Temple's bound as a function of the coupling for a particle on the 3-sphere

(a) A particle on the unit 3-sphere has H = −∇² + V with V = gP and P = 2 cos θ − cos³θ (ħ²/2m = 1), where θ is the angle from a pole. E₀ is its lowest energy. Enclose E₀ by explicit functions of a small g ≥ 0.
(b) As in (a), with P = 4 cos θ − cos³θ.

Bounds are rounded outwards (lower ones down, upper ones up). Percentage gaps come from the rounded numbers as printed.

(a) The ground state has no node, so work among functions of θ alone. Here ∇²ψ = ψ″ + 2ψ′ cot θ, with weight sin²θ. Put c = cos θ ∈ [−1, 1].

At g = 0, φ = 1 has energy 0 and the next level is 3. As
  P + 7/6 = −c³ + 2c + 7/6 = (c + 3/4)²(3/2 − c) + (5c/16 + 31/96) ≥ 0
the next level stays at or above 3 − 7g/6. Averaging over the normalized measure, ⟨cⁿ⁺²⟩/⟨cⁿ⟩ = (n + 1)/(n + 4) and odd moments vanish, so ⟨c²⟩ = 1/4, ⟨c⁴⟩ = 1/8, ⟨c⁶⟩ = 5/64, ⟨c⁸⟩ = 7/128, ⟨c¹⁰⟩ = 21/512 and ⟨c¹²⟩ = 33/1024. Then
  ⟨P⟩ = ⟨−c³ + 2c⟩ = 0
  ⟨P²⟩ = ⟨c⁶ − 4c⁴ + 4c²⟩ = 5/64 − 1/2 + 1 = 37/64
so for g < 18/7, Temple's inequality puts E₀ between η = 0 and η − (37/64)g²/(3 − 7g/6).

The state ψ = (1 + gh)φ with h = c³/15 − 8c/15 has ⟨h⟩ = 0 and cancels the first order, leaving (H − η)ψ = g²Rφ with R = Ph = −c⁶/15 + 2c⁴/3 − 16c²/15. Here
  ⟨h²⟩ = ⟨c⁶/225 − 16c⁴/225 + 64c²/225⟩ = 1/2880 − 2/225 + 16/225 = 901/14400
  ⟨R⟩ = ⟨−c⁶/15 + 2c⁴/3 − 16c²/15⟩ = −1/192 + 1/12 − 4/15 = −181/960
  ⟨hR⟩ = ⟨−c⁹/225 + 2c⁷/25 − 32c⁵/75 + 128c³/225⟩ = 0
  ⟨R²⟩ = ⟨c¹²/225 − 4c¹⁰/45 + 44c⁸/75 − 64c⁶/45 + 256c⁴/225⟩ = 11/76800 − 7/1920 + 77/2400 − 1/9 + 32/225 = 13753/230400
So the squared norm is N = 1 + 901g²/14400, and the form of H − η is q = −181g²/960. With Δ = 3 − 7g/6, Temple's inequality reads (Δq − g⁴⟨R²⟩)/(ΔN − q) ≤ E₀ − η ≤ q/N while ΔN > q, that is
  (−181g²/320 + 1267g³/5760 − 13753g⁴/230400)/(3 − 7g/6 + 301g²/800 − 6307g³/86400) ≤ E₀ − η ≤ (−181g²/960)/(1 + 901g²/14400)
Both sides start with the second-order term −181g²/960.

At three couplings, the last bounds on E₀ and their gap as a share of the second-order term are
g | lower | upper | numerical (uncertified) | size of that term | gap
1/4 | −0.011773 | −0.011737 | −0.011749 | 0.0118 | 0.31%
2/3 | −0.08363 | −0.08152 | −0.08212 | 0.0838 | 2.5%
3/2 | −0.450 | −0.371 | −0.387 | 0.424 | 19%

(b) At g = 0, φ = 1 has energy 0 and the next level is 3. As
  P + 3 = −c³ + 4c + 3 = (c + 1)[(c + 1)(2 − c) + 1] ≥ 0
the next level stays at or above 3 − 3g. Averaging over the normalized measure, ⟨cⁿ⁺²⟩/⟨cⁿ⟩ = (n + 1)/(n + 4) and odd moments vanish, so ⟨c²⟩ = 1/4, ⟨c⁴⟩ = 1/8, ⟨c⁶⟩ = 5/64, ⟨c⁸⟩ = 7/128, ⟨c¹⁰⟩ = 21/512 and ⟨c¹²⟩ = 33/1024. Then
  ⟨P⟩ = ⟨−c³ + 4c⟩ = 0
  ⟨P²⟩ = ⟨c⁶ − 8c⁴ + 16c²⟩ = 5/64 − 1 + 4 = 197/64
so for g < 1, Temple's inequality puts E₀ between η = 0 and η − (197/64)g²/(3 − 3g).

The state ψ = (1 + gh)φ with h = c³/15 − 6c/5 has ⟨h⟩ = 0 and cancels the first order, leaving (H − η)ψ = g²Rφ with R = Ph = −c⁶/15 + 22c⁴/15 − 24c²/5. Here
  ⟨h²⟩ = ⟨c⁶/225 − 4c⁴/25 + 36c²/25⟩ = 1/2880 − 1/50 + 9/25 = 4901/14400
  ⟨R⟩ = ⟨−c⁶/15 + 22c⁴/15 − 24c²/5⟩ = −1/192 + 11/60 − 6/5 = −327/320
  ⟨hR⟩ = ⟨−c⁹/225 + 8c⁷/45 − 52c⁵/25 + 144c³/25⟩ = 0
  ⟨R²⟩ = ⟨c¹²/225 − 44c¹⁰/225 + 628c⁸/225 − 352c⁶/25 + 576c⁴/25⟩ = 11/76800 − 77/9600 + 1099/7200 − 11/10 + 72/25 = 88693/46080
So the squared norm is N = 1 + 4901g²/14400, and the form of H − η is q = −327g²/320. With Δ = 3 − 3g, Temple's inequality reads (Δq − g⁴⟨R²⟩)/(ΔN − q) ≤ E₀ − η ≤ q/N while ΔN > q, that is
  (−981g²/320 + 981g³/320 − 88693g⁴/46080)/(3 − 3g + 4903g²/2400 − 4901g³/4800) ≤ E₀ − η ≤ (−327g²/320)/(1 + 4901g²/14400)
Both sides start with the second-order term −327g²/320.

At three couplings, the last bounds on E₀ and their gap as a share of the second-order term are
g | lower | upper | numerical (uncertified) | size of that term | gap
1/10 | −0.010217 | −0.010184 | −0.010195 | 0.0102 | 0.32%
1/4 | −0.06403 | −0.06253 | −0.06297 | 0.0639 | 2.3%
1/2 | −0.268 | −0.235 | −0.242 | 0.255 | 13%